Ground-state phase diagram of the hard-core lattice gas on the square-octagon lattice

The infinite square-octagon lattice consists of the integer points (x, y) with exactly one coordinate divisible by 3, with metric R² = x² + y². Each site has an occupation n = 0 or 1, and H = Σ V nᵢnⱼ − Σ μ nᵢ, counting each pair once, with couplings labelled by symmetry class. No two particles may form a pair of class 1 or 2.

class | R² | example | pairs per site
1 | 1 | (1,0) to (2,0) | 1/2
2 | 2 | (1,0) to (0,1) | 1
3 | 4 | (−1,0) to (1,0) | 1/2
4 | 5 | (2,0) to (0,1) | 2
5 | 8 | (2,0) to (0,2) | 1

Bound the ground-state energy per site, E₀, for all real V₃, V₄, V₅ and μ.

With spatial averages θ = ⟨n⟩ and P = ⟨nᵢnⱼ⟩, the energy per site is E = −μθ + (1/2)V₃P₃ + 2V₄P₄ + V₅P₅. An inequality that holds in every state of a small cluster can be averaged over all the cluster's symmetry images. That makes it a linear constraint on these moments in any configuration, periodic or not. Below, a, b, c, … are the values on a cluster's sites, in order, and brackets give the classes of their pairs.

On the pair a (−1,0), b (1,0) [in class 3], L₁ = ⟨a(1−b)⟩ = θ − P₃ ≥ 0.
On the triangle a (1,0), b (2,0), c (0,2) [ab excluded; ac in class 4; bc in 5], the integer N = a+b−c has ⟨N⟩ = θ and ⟨N²⟩ = 3θ − 2P₄ − 2P₅, so N(N−1) ≥ 0 gives L₂ = θ − P₄ − P₅ ≥ 0.
On the square a (0,−1), b (−1,0), c (1,0), d (0,1) [ab, ac, bd, cd excluded; ad, bc in 3], N = a+b+c+d has ⟨N⟩ = 4θ and ⟨N²⟩ = 4θ + 4P₃, so (N−1)(N−2) ≥ 0 gives L₃ = 1 − 4θ + 2P₃ ≥ 0.
On a (1,0), b (2,0), c (0,1), d (0,2) [ab, ac, cd excluded; ad, bc in 4; bd in 5], N = a+b+c+d has ⟨N⟩ = 4θ and ⟨N²⟩ = 4θ + 4P₄ + 2P₅, so (N−1)(N−2) ≥ 0 gives L₄ = 1 − 4θ + 2P₄ + P₅ ≥ 0.
On a (0,−1), b (−2,0), c (1,0), d (0,1) [ac, cd excluded; ad in 3; ab, bd in 4; bc in a further class 6, with R² = 9], N = a−b+c+d has ⟨N⟩ = 2θ and ⟨N²⟩ = 4θ + 2P₃ − 4P₄ − 2P₆, so N(N−1) ≥ 0 gives θ + P₃ − 2P₄ − P₆ ≥ 0. On a (−1,0), b (1,0), c (2,0), d (0,2) [bc excluded; ab in 3; ad, bd in 4; cd in 5; ac in 6], N = a+b+c−d has ⟨N⟩ = 2θ and ⟨N²⟩ = 4θ + 2P₃ − 4P₄ − 2P₅ + 2P₆, so N(N−1) ≥ 0 gives θ + P₃ − 2P₄ − P₅ + P₆ ≥ 0. Adding these two cancels P₆ and leaves L₅ = 2θ + 2P₃ − 4P₄ − P₅ ≥ 0.
On a (1,0), b (2,0), c (0,1), d (2,3) [ab, ac excluded; bc in 4; cd in 5; bd in a further class 6′, with R² = 9; ad in a further class 7, with R² = 10], N = a+b+c−d has ⟨N⟩ = 2θ and ⟨N²⟩ = 4θ + 2P₄ − 2P₅ − 2P₆′ − 2P₇, so N(N−1) ≥ 0 gives θ + P₄ − P₅ − P₆′ − P₇ ≥ 0. On a (1,0), b (2,0), c (0,1), d (3,1), e (0,2) [ab, ac, bd, ce excluded; ad, ae, bc in 4; be in 5; cd in 6′; de in 7], N = a+b+c+d+e has ⟨N⟩ = 5θ and ⟨N²⟩ = 5θ + 6P₄ + 2P₅ + 2P₆′ + 2P₇, so (N−1)(N−2) ≥ 0 gives 1 − 5θ + 3P₄ + P₅ + P₆′ + P₇ ≥ 0. Adding these two cancels P₆′ and P₇ and leaves L₆ = 1 − 4θ + 4P₄ ≥ 0.
On a (0,−1), b (−1,0), c (1,0), d (2,0), e (0,1), f (0,2) [ab, ac, be, cd, ce, ef excluded; ae, bc in 3; ad, bf in 4; df in 5], L₇ = ⟨bcf + ad(1−f) + f(1−a)(1−c)(1−d) + (1−a)(1−b)(1−c)(1−e)(1−f)⟩ = 1 − 4θ + 2P₃ + 2P₄ − P₅ ≥ 0.

These, with the obvious P₃ ≥ 0, P₄ ≥ 0 and P₅ ≥ 0, enclose a polytope with 11 vertices. As E is linear, its least value at a vertex bounds E₀ from below.

vertex | k with Lₖ = 0 | θ | P₃ | P₄ | P₅ | E
I | 3, 4, 6, 7 | 1/4 | 0 | 0 | 0 | −μ/4
II | 1, 2, 5 | 0 | 0 | 0 | 0 | 0
III | 1, 2, 3, 4, 5 | 1/2 | 1/2 | 1/2 | 0 | (V₃ + 4V₄ − 2μ)/4
IV | 2, 3, 4, 6, 7 | 3/8 | 1/4 | 1/8 | 1/4 | (V₃ + 2V₄ + 2V₅ − 3μ)/8
V | 1, 4, 6 | 1/4 | 1/4 | 0 | 0 | (V₃ − 2μ)/8
VI | 3, 5 | 1/4 | 0 | 1/8 | 0 | (V₄ − μ)/4
VII | 2, 3, 5, 7 | 1/4 | 0 | 1/12 | 1/6 | (2V₄ + 2V₅ − 3μ)/12
VIII | 1, 2, 4, 6 | 3/8 | 3/8 | 1/8 | 1/4 | (3V₃ + 4V₄ + 4V₅ − 6μ)/16
IX | 1, 2, 6 | 1/4 | 1/4 | 0 | 1/4 | (V₃ + 2V₅ − 2μ)/8
X | 2, 6, 7 | 1/4 | 1/8 | 0 | 1/4 | (V₃ + 4V₅ − 4μ)/16
XI | 2, 7 | 1/5 | 0 | 0 | 1/5 | (V₅ − μ)/5

Periodic structures realize these:
I: particles only where y ≡ 1 mod 3 (4-site cell).
II: the empty lattice.
III: particles only where 3x + y ≡ 0, 1, 5 mod 6 (8-site cell).
IV: particles only where 2x + 3y ≡ 0, 4 mod 6 (8-site cell).
V: particles only where 3x + y ≡ 0 mod 6 (8-site cell).
VI: particles only at (0,1), (1,3), with periods (3,3), (3,−3) (8-site cell).
VII: particles only at (0,1), (1,3), (0,5), with periods (3,0), (0,9) (12-site cell).
VIII: particles only at (0,−1), (2,0), (4,0), (0,1), (2,3), (4,3), with periods (6,0), (0,6) (16-site cell).
IX: particles only at (0,−1), (0,1), (2,3), (4,3), with periods (6,0), (0,6) (16-site cell).
X: particles only where 2x + 3y ≡ 0, 2, 10 mod 12 (16-site cell).
XI: particles only at (4,0), (0,1), (2,3), (0,5), with periods (6,−3), (3,6) (20-site cell).

As all 11 are realized, the bound is always exact. A realized vertex is a ground state wherever no adjacent vertex (in brackets) is lower, for example:
IX: 2μ ≥ V₃ + 2V₅ (II), V₅ ≤ 0 (V), V₃ + 4V₄ ≥ 2μ (VIII), V₃ ≤ 0 (X).
X: V₃ + 4V₅ ≤ 0 (I), V₃ + 4V₄ ≥ 2μ (IV), V₃ ≥ 0 (IX), 4μ ≥ 5V₃ + 4V₅ (XI).
XI: 4V₅ + μ ≤ 0 (I), μ ≥ V₅ (II), 10V₄ ≥ 2V₅ + 3μ (VII), 5V₃ + 4V₅ ≥ 4μ (X).

The last table starts from the box in which each moment has its own range, and admits the Lₖ by cluster size. It counts the region's vertices and those that a structure realizes. The searches whose results were kept took 0.3 s, with candidate clusters and inequalities already listed.

inequalities | vertices | realized | relative volume
none | 16 | 1 | 950
up to 2 sites | 12 | 1 | 475
up to 3 sites | 7 | 1 | 119
up to 4 sites | 9 | 6 | 1.10
up to 5 sites | 10 | 9 | 1.02
up to 6 sites | 11 | 11 | 1.00